The dipole moment μ_z of ozonide from energy bounds alone

Ozonide, O₃⁻, lies in the yz plane, with z pointing from O along the bisector of its two equal bonds. It has O–O′ = 1.35 Å and ∠O′OO′ = 116°. Ĥ is the Coulomb Hamiltonian of 17 electrons (8 more are frozen) in 11 orbitals: 2b₂² 4a₁² 5a₁² 3b₂² 1b₁² 4b₂² 1a₂² 6a₁² 2b₁¹ of Hartree–Fock (ROHF) in aug-cc-pVDZ, and the 2 virtual combinations closest to the STO-3G space. Its rounded integrals define a finite-basis problem, not the continuum one. Energies are in mEh, with totals counted from E(ROHF) = −224.388 Eh. The spin-averaged Fock levels are 2b₂ −1049 (81% on O′), 4a₁ −785 (64% on O′), 5a₁ −452 (54% on O), 3b₂ −431 (64% on O′), 1b₁ −409 (59% on O′), 4b₂ −214 (99% on O′), 1a₂ −212 (100% on O′), 6a₁ −211 (83% on O′), 2b₁ 52 (61% on O), 7a₁ 643 (66% on O′) and 5b₂ 737 (56% on O′). Percentages are uncertified weights of orbitals on sets of like atoms and, below, of vectors in excitations i → a of the ROHF determinant (only the largest are listed).

ψ is the lowest of 1350 ²B₁ states (in C₂v), and A is the dipole moment μ_z, Σqz over all charges q, about the centre of nuclear charge (in D). Operators are projected on these states. Enclose ⟨A⟩ in ψ from the concavity of the lowest energy of Ĥ + λA, using a sharp floor under the second level and these trial states, found anew at each λ in fixed orbitals: configuration interaction truncated by excitation rank. Bounds are rounded outwards. Widths are taken from the printed bounds; other table entries, intermediate steps and diagnostics use unrounded values.

As exceptions, the worked example's bounds on ⟨A⟩, its δ, each λ* and ratios quoted in the text come from the printed numbers. The Ritz bound U is rounded up, and Temple's L down.

Shell by shell, ROHF gives 1.662 (frozen electrons) − 2×0.376 (2b₂) + 2×0.109 (4a₁) + 2×1.183 (5a₁) − 2×0.467 (3b₂) + 2×0.211 (1b₁) − 2×0.793 (4b₂) − 2×1.048 (1a₂) − 2×0.718 (6a₁) + 0.873 (2b₁) ≈ −1.26. A's spectrum lies between A₋ = −13.5 and A₊ = 12.4. With ψ as a trial state, the lowest ²B₁ level of Ĥ + λ(A + 1.3) obeys E₀(λ) ≤ E₀(0) + λ(⟨A⟩ + 1.3). So ⟨A⟩ is enclosed by a Ritz bound U ≥ E₀(0) and Temple's L = E − σ²/(β − E) ≤ E₀(±λ), where E and σ are a trial state's mean energy and spread. β is the second level (at λ = 0, 67% 1b₁ → 2b₁) rounded down, and is proved by an untimed Cholesky factorization after lifting the lowest state. λ is in mEh per D.

CISD (132 functions) has U = −113.8. At λ = 50, L = −124.43 − 153.65²/(131 + 124.43) ≈ −216.9, so ⟨A⟩ ≥ −1.3 + (−216.9 + 113.8)/50 ≈ −3.4. At λ = −50, L = −142.22 − 164.92²/(124 + 142.22) ≈ −244.4, so ⟨A⟩ ≤ −1.3 + (−113.8 + 244.4)/50 ≈ 1.4.
λ | E | σ | β | L | ⟨A⟩
−200 | −486.1 | 255 | −355 | −982.8 | ≤ 3.1
−100 | −211.0 | 215 | 21 | −410.5 | ≤ 1.7
−50 | −142.2 | 165 | 124 | −244.4 | ≤ 1.4
−20 | −120.5 | 139 | 145 | −193.7 | ≤ 2.7
−10 | −116.4 | 134 | 148 | −184.5 | ≤ 5.8
0 | −113.8 | 131 | 148 | −179.8 | –
10 | −112.8 | 131 | 148 | −178.8 | ≥ −7.8
20 | −113.3 | 134 | 145 | −182.5 | ≥ −4.8
50 | −124.4 | 154 | 131 | −216.9 | ≥ −3.4
100 | −177.4 | 202 | 74 | −340.2 | ≥ −3.6
200 | −436.3 | 256 | −272 | −835.4 | ≥ −5.0

Summed over excited states, the uncertified curvature −E₀″(0) is χ = 2×0.621²/270 (67% 1b₁ → 2b₁) + 2×0.601²/843 (22% 3b₂ 1a₂ → 2b₁ 7a₁) + 2×1.30²/925 (16% 3b₂ → 5b₂) + 2×0.742²/968 (18% 1b₁ 2b₁ → 5b₂²) + … ≈ 0.0187. If the uncertainty δ = U − L(0) = 66.0 and χ stayed constant, ±λ would give a width of 2δ/λ + χλ, which is least, 3.1, at λ* = √(132.0/0.0187) ≈ 84. At the two best λ, though, E − L is 92 and 100. Of the actual 4.8, rounding aside, about 74% comes from the errors of L, 20% from curvature and the rest from the error of U.

For each trial space, trying round λ in a range set by λ*, the excitation gap and A's spread, and with the width in units of 0.167, the distance from ROHF's −1.262 to the uncertified true −1.095:
trial | dimension | ms each | δ | λ* | best λ tried | lower | upper | width
ROHF | 1 | <0.1 | 1200 | 360 | ±50 | A₋ | A₊ | 160
CIS | 14 | 0.2 | 1200 | 360 | ±100 | −10 | 10 | 120
CISD | 132 | 1 | 66 | 84 | ±50 | −3.4 | 1.4 | 29
CISDT | 533 | 20 | 39 | 65 | ±50 | −2.3 | 0.1 | 14
CISDTQ | 1104 | 230 | 0.81 | 9.3 | ±10 | −1.28 | −0.91 | 2.2

From CISD to CISDTQ, δ shrinks 81-fold and the width 13-fold. Every interval contains the ROHF value, −1.262, so the direction of the correlation shift is not decided. ⟨A⟩ is negative, as CISDTQ is the first to prove. Of the uncertified shift, 0.167, changes of occupation (chiefly 3b₂ −0.047, 1b₁ −0.043, 2b₁ +0.072, 7a₁ +0.075 and 5b₂ +0.062) supply 0.131. The other 0.036 is off-diagonal, A_pq times the density matrix, with its largest terms from 1b₁–2b₁ (2×1.74×0.135 ≈ 0.47), 3b₂–5b₂ (2×1.64×(−0.0384) ≈ −0.13) and 5a₁–7a₁ (2×1.14×(−0.0413) ≈ −0.094).

Varying ∠O′OO′, with new orbitals, CISDTQ gives:
∠O′OO′ | ROHF value | β − U | δ | λ | lower | upper
90° | −1.54 | 258 | 0.90 | ±10 | −1.61 | −1.07
116° | −1.26 | 269 | 0.81 | ±10 | −1.28 | −0.91
120° | −1.19 | 268 | 0.83 | ±10 | −1.20 | −0.85
140° | −0.77 | 216 | 1.0 | ±20 | −0.79 | −0.50
160° | −0.34 | 129 | 1.3 | ±20 | −0.31 | −0.09